Temple's inequality by Wick ordering in two dimensions

(a) A particle in two dimensions has H = −∇² + V with V = x⁴/5 + 2x²y² + y⁴ + x² + 2xy (ħ²/2m = 1). E₀ is its lowest energy. Enclose E₀ from the mean and variance of H in a Gaussian.
(b) As in (a), with V = x⁴/2 + 2x²y² + y⁴ + x² + 2xy.
(c) As in (a), with V = 2x⁴ + 2x²y² + y⁴ + x² + 2xy.

Bounds are rounded outwards (lower ones down, upper ones up), and energy variances are rounded up. Gaps and percentages come from the rounded numbers as printed.

(a) The ground state is unchanged by every reversal of coordinates that keeps V; let E₁ be the next such level. With V₀ = 9x²/4 + 9y²/4,
  V − V₀ = (1/5)(x² + 5y²/4 − 25/8)² + (11/16)(y² − 1/2)² + (3/2)(xy + 2/3)² − 67/24
V₀'s first such excited state is the one that grows as x² times its Gaussian, at 3/2 + 3/2 + 3 + 3 = 9, so E₁ ≥ 9 − 67/24 > 31/5 = ρ. If E₁ ≥ ρ, then (H − E₀)(H − ρ) ≥ 0, so a state of mean energy η < ρ and variance σ² gives Temple's bounds η − σ²/(ρ − η) ≤ E₀ ≤ η.

If a Gaussian φ² gives x the variance α, the Wick powers :x²: = x² − α, :x³: = x³ − 3αx and :x⁴: = x⁴ − 6αx² + 3α² are orthogonal, with ⟨(:xⁿ:)²⟩ = n!αⁿ. Mixed powers are their products. In them, the constant term of Hφ/φ is η and the rest gives σ².

Take φ = e^(−x² − y²), with variances (1/4, 1/4). Then
  Hφ/φ = x⁴/5 + 2x²y² + y⁴ − 3x² + 2xy − 4y² + 4
    = (1/5):x⁴: + 2:x²y²: + :y⁴: − (11/5):x²: + 2:xy: − 2:y²: + 13/5
  σ² = (1/5)²(3/32) + 2²(1/64) + (3/32) + (11/5)²(1/8) + 2²(1/16) + 2²(1/8) ≤ 1.52
with 40% of that from :x²:. So η = 13/5 and E₀ ≥ 13/5 − 1.52/(31/5 − 13/5) = 98/45 > 2.177.

Take φ = e^(−5x²/6 − 5y²/6), with variances (3/10, 3/10). Then
  Hφ/φ = x⁴/5 + 2x²y² + y⁴ − 16x²/9 + 2xy − 25y²/9 + 10/3
    = (1/5):x⁴: + 2:x²y²: + :y⁴: − (184/225):x²: + 2:xy: − (17/45):y²: + 1853/750
  σ² = (1/5)²(243/1250) + 2²(81/2500) + (243/1250) + (184/225)²(9/50) + 2²(9/100) + (17/45)²(9/50) ≤ 0.838
with 43% of that from :xy:. So η = 1853/750 and E₀ ≥ 1853/750 − 0.838/(31/5 − 1853/750) > 2.245.

So 2.245 ≤ E₀ ≤ 2.471, a gap of 9.2% of the zero-point energy (2.46). Numerically (uncertified) E₀ ≈ 2.3580. On the same scale the lower bounds 2.177 and 2.245 miss it by 7.4% and 4.6%, and the upper bounds 2.600 and 2.471 by 9.8% and 4.6%.

(b) With V₀ = 9x²/4 + 9y²/4,
  V − V₀ = (1/2)(x² + y² − 5/4)² + (1/2)(y² − 1)² + (xy + 1)² − 73/32
V₀'s first such excited state is the one that grows as x² times its Gaussian, at 3/2 + 3/2 + 3 + 3 = 9, so E₁ ≥ 9 − 73/32 > 67/10 = ρ.

Take φ = e^(−x² − y²), with variances (1/4, 1/4). Then
  Hφ/φ = x⁴/2 + 2x²y² + y⁴ − 3x² + 2xy − 4y² + 4
    = (1/2):x⁴: + 2:x²y²: + :y⁴: − (7/4):x²: + 2:xy: − 2:y²: + 85/32
  σ² = (1/2)²(3/32) + 2²(1/64) + (3/32) + (7/4)²(1/8) + 2²(1/16) + 2²(1/8) ≤ 1.32
with 38% of that from :y²:. So η = 85/32 and E₀ ≥ 85/32 − 1.32/(67/10 − 85/32) > 2.329.

Take φ = e^(−7x²/8 − 7y²/8), with variances (2/7, 2/7). Then
  Hφ/φ = x⁴/2 + 2x²y² + y⁴ − 33x²/16 + 2xy − 49y²/16 + 7/2
    = (1/2):x⁴: + 2:x²y²: + :y⁴: − (71/112):x²: + 2:xy: − (87/112):y²: + 503/196
  σ² = (1/2)²(384/2401) + 2²(64/2401) + (384/2401) + (71/112)²(8/49) + 2²(4/49) + (87/112)²(8/49) ≤ 0.798
with 41% of that from :xy:. So η = 503/196 and E₀ ≥ 503/196 − 0.798/(67/10 − 503/196) > 2.373.

So 2.373 ≤ E₀ ≤ 2.567, a gap of 7.6% of the zero-point energy (2.56). Numerically (uncertified) E₀ ≈ 2.4630. On the same scale the lower bounds 2.329 and 2.373 miss it by 5.2% and 3.5%, and the upper bounds 2.657 and 2.567 by 7.6% and 4.1%.

(c) With V₀ = 4x² + 4y²,
  V − V₀ = 2(x² + y²/4 − 3/4)² + (7/8)(y² − 13/7)² + (xy + 1)² − 36/7
V₀'s first such excited state is the one that grows as x² times its Gaussian, at 2 + 2 + 4 + 4 = 12, so E₁ ≥ 12 − 36/7 = 48/7 = ρ.

Take φ = e^(−x² − y²), with variances (1/4, 1/4). Then
  Hφ/φ = 2x⁴ + 2x²y² + y⁴ − 3x² + 2xy − 4y² + 4
    = 2:x⁴: + 2:x²y²: + :y⁴: + (1/2):x²: + 2:xy: − 2:y²: + 47/16
  σ² = 2²(3/32) + 2²(1/64) + (3/32) + (1/2)²(1/8) + 2²(1/16) + 2²(1/8) ≤ 1.32
with 38% of that from :y²:. So η = 47/16 and E₀ ≥ 47/16 − 1.32/(48/7 − 47/16) > 2.600.

Take φ = e^(−x² − 5y²/6), with variances (1/4, 3/10). Then
  Hφ/φ = 2x⁴ + 2x²y² + y⁴ − 3x² + 2xy − 25y²/9 + 11/3
    = 2:x⁴: + 2:x²y²: + :y⁴: + (3/5):x²: + 2:xy: − (43/90):y²: + 1727/600
  σ² = 2²(3/32) + 2²(9/400) + (243/1250) + (3/5)²(1/8) + 2²(3/40) + (43/90)²(9/50) ≤ 1.05
with 36% of that from :x⁴:. So η = 1727/600 and E₀ ≥ 1727/600 − 1.05/(48/7 − 1727/600) > 2.614.

So 2.614 ≤ E₀ ≤ 2.879, a gap of 9.2% of the zero-point energy (2.88). Numerically (uncertified) E₀ ≈ 2.7943. On the same scale the lower bounds 2.600 and 2.614 miss it by 6.7% and 6.3%, and the upper bounds 2.938 and 2.879 by 5.0% and 2.9%.